XY chain of six spins with a mode that stretches three bonds

With Pauli matrices X, Y, Z, and no cut-off on the quanta, whose energy is the unit,
H = h + a†a + gV(a + a†), g = 0.4,
h = X₁X₂ + Y₁Y₂ + X₂X₃ + Y₂Y₃ + X₃X₄ + Y₃Y₄ + X₄X₅ + Y₄Y₅ + X₅X₆ + Y₅Y₆,
V = X₁X₂ + Y₁Y₂ + X₃X₄ + Y₃Y₄ + X₅X₆ + Y₅Y₆.
Enclose the lowest energy E.

Bounds are rounded outwards (lower ones down, upper ones up). Gaps come from the printed numbers.

h has the lowest level −6.988. With |A|² = A†A, dropping |a + gV|² leaves h − 0.16V² ≥ −12.203, where
V² = 6 − 2(Z₁Z₂ + Z₃Z₄ + Z₅Z₆) + 2(X₁X₂X₃X₄ + X₁X₂Y₃Y₄ + Y₁Y₂X₃X₄ + Y₁Y₂Y₃Y₄ + X₁X₂X₅X₆ + X₁X₂Y₅Y₆ + Y₁Y₂X₅X₆ + Y₁Y₂Y₅Y₆ + X₃X₄X₅X₆ + X₃X₄Y₅Y₆ + Y₃Y₄X₅X₆ + Y₃Y₄Y₅Y₆).
The bound ignores the commutators
C = [h, V] = −2i(X₁Z₂Y₃ − Y₁Z₂X₃ − X₂Z₃Y₄ + Y₂Z₃X₄ + X₃Z₄Y₅ − Y₃Z₄X₅ − X₄Z₅Y₆ + Y₄Z₅X₆),
D = [V, C] = −8(X₂X₃ + Y₂Y₃ + X₄X₅ + Y₄Y₅) + 8(X₁Z₂Z₃X₄ + Y₁Z₂Z₃Y₄ + X₃Z₄Z₅X₆ + Y₃Z₄Z₅Y₆),
C†C = 32 − 8(Z₁Z₃ + Z₂Z₄ + Z₃Z₅ + Z₄Z₆) + 8(X₁X₂X₃X₄ + X₁Y₂X₃Y₄ + Y₁X₂Y₃X₄ + Y₁Y₂Y₃Y₄ − X₁Z₂Z₄X₅ − Y₁Z₂Z₄Y₅ + X₂X₃X₄X₅ + X₂Y₃X₄Y₅ + Y₂X₃Y₄X₅ + Y₂Y₃Y₄Y₅ − X₂Z₃Z₅X₆ − Y₂Z₃Z₅Y₆ + X₃X₄X₅X₆ + X₃Y₄X₅Y₆ + Y₃X₄Y₅X₆ + Y₃Y₄Y₅Y₆) − 8(X₁Z₂Y₃X₄Z₅Y₆ − X₁Z₂Y₃Y₄Z₅X₆ − Y₁Z₂X₃X₄Z₅Y₆ + Y₁Z₂X₃Y₄Z₅X₆).

Eigenstates have ⟨[H, Va]⟩ = ⟨(C − V)a − gV²⟩ = 0. Adding cg times this and its adjoint turns the square into |a + g(1 − c)V − gcC|², and leaves h − g²[(1 + c²)V² − c(1 − c)D + c²C†C]. Its lowest level, a lower bound on E for any c, is at least −12.167 at c = 0.02, −12.154 at 0.03, −12.142 at 0.05, −12.182 at 0.1 and −12.322 at 0.15 (near the best of eleven values tried, 30 ms in all). For c = 0.05 the operator is
h − 0.1604V² + 0.0076D − 0.0004C†C = −0.9752 + X₁X₂ + Y₁Y₂ + X₃X₄ + Y₃Y₄ + X₅X₆ + Y₅Y₆ + 0.3208(Z₁Z₂ + Z₃Z₄ + Z₅Z₆) + 0.0032(Z₁Z₃ + Z₂Z₄ + Z₃Z₅ + Z₄Z₆) + 0.9392(X₂X₃ + Y₂Y₃ + X₄X₅ + Y₄Y₅) − 0.324(X₁X₂X₃X₄ + Y₁Y₂Y₃Y₄ + X₃X₄X₅X₆ + Y₃Y₄Y₅Y₆) − 0.3208(X₁X₂Y₃Y₄ + Y₁Y₂X₃X₄ + X₁X₂X₅X₆ + X₁X₂Y₅Y₆ + Y₁Y₂X₅X₆ + Y₁Y₂Y₅Y₆ + X₃X₄Y₅Y₆ + Y₃Y₄X₅X₆) − 0.0032(X₁Y₂X₃Y₄ + Y₁X₂Y₃X₄ − X₁Z₂Z₄X₅ − Y₁Z₂Z₄Y₅ + X₂X₃X₄X₅ + X₂Y₃X₄Y₅ + Y₂X₃Y₄X₅ + Y₂Y₃Y₄Y₅ − X₂Z₃Z₅X₆ − Y₂Z₃Z₅Y₆ + X₃Y₄X₅Y₆ + Y₃X₄Y₅X₆) + 0.0608(X₁Z₂Z₃X₄ + Y₁Z₂Z₃Y₄ + X₃Z₄Z₅X₆ + Y₃Z₄Z₅Y₆) + 0.0032(X₁Z₂Y₃X₄Z₅Y₆ − X₁Z₂Y₃Y₄Z₅X₆ − Y₁Z₂X₃X₄Z₅Y₆ + Y₁Z₂X₃Y₄Z₅X₆).

The adiabatic bound works with the coordinate q = (a + a†)/2 instead. The zero-point energy of an oscillator of frequency κ gives a†a ≥ (1 − κ²)q² − (1 − κ)/2, and what is left can be minimized at each q. The lowest level of h + 0.8qV is concave in q, so it lies above its chords, and its slope is at most 4.8 in size. At q = −2.8, −2.4, …, 2.8 it is at least −8.242, −6.59, −5.166, −4.237, −4.005, −4.405, −5.489, −6.988, −8.675, −10.449, −12.27, −14.119, −15.985, −17.863, −19.749. With κ = 0.05 the worst piece is −6.595 − 4.695q + 0.9975q² − 0.475, at q ≈ 2.353, so E ≥ −12.595. A finer and wider grid gives −12.594 at κ = 0.05, and a coherent state at q = 2.4 gives E ≤ −12.102.

Ritz gives −8.670 with 1 quantum, −9.708 with 2, −10.926 with 4, −11.885 with 8 and −12.11058 with 16. From below, E ≥ x if every 64×64 pivot Fₙ = h + n − x − (n + 1)g²VFₙ₊₁⁻¹V is positive, where a completed square shows Fₙ ≥ n/2 for large n. With that and Ritz at 45 quanta, E is in [−12.1111441, −12.1111440] (0.2 s). Relative to the shift from h's level (≈ 5.12) the gaps are 1.8% (square), 0.60% (commutator) and 9.4% (adiabatic).

uncertified means | h | V² | D | C†C
lowest level at c = 0 | −6.69 | 34.44 | 13.94 | 62.81
at c = 0.05 | −6.63 | 34.78 | 12.30 | 63.30
Ritz state, with ⟨a†a⟩ ≈ 5.5 | −6.58 | 34.99 | 11.13 | 63.98

As g varies, with the lower bounds on the left:
g | square | commutator (c) | adiabatic (κ) | E | coherent state
0.1 | −7.281 | −7.267 (0.1) | −7.594 (0.5) | [−7.258, −7.257] | −7.251
0.2 | −8.202 | −8.160 (0.1) | −8.574 (0.2) | [−8.134, −8.133] | −8.122
0.3 | −9.828 | −9.774 (0.05) | −10.206 (0.1) | [−9.736, −9.735] | −9.724
0.4 | −12.203 | −12.142 (0.05) | −12.594 (0.05) | [−12.112, −12.111] | −12.102
0.6 | −19.219 | −19.172 (0.03) | −19.649 (0) | [−19.151, −19.150] | −19.142
0.8 | −29.204 | −29.171 (0.02) | −29.656 (0) | [−29.157, −29.156] | −29.153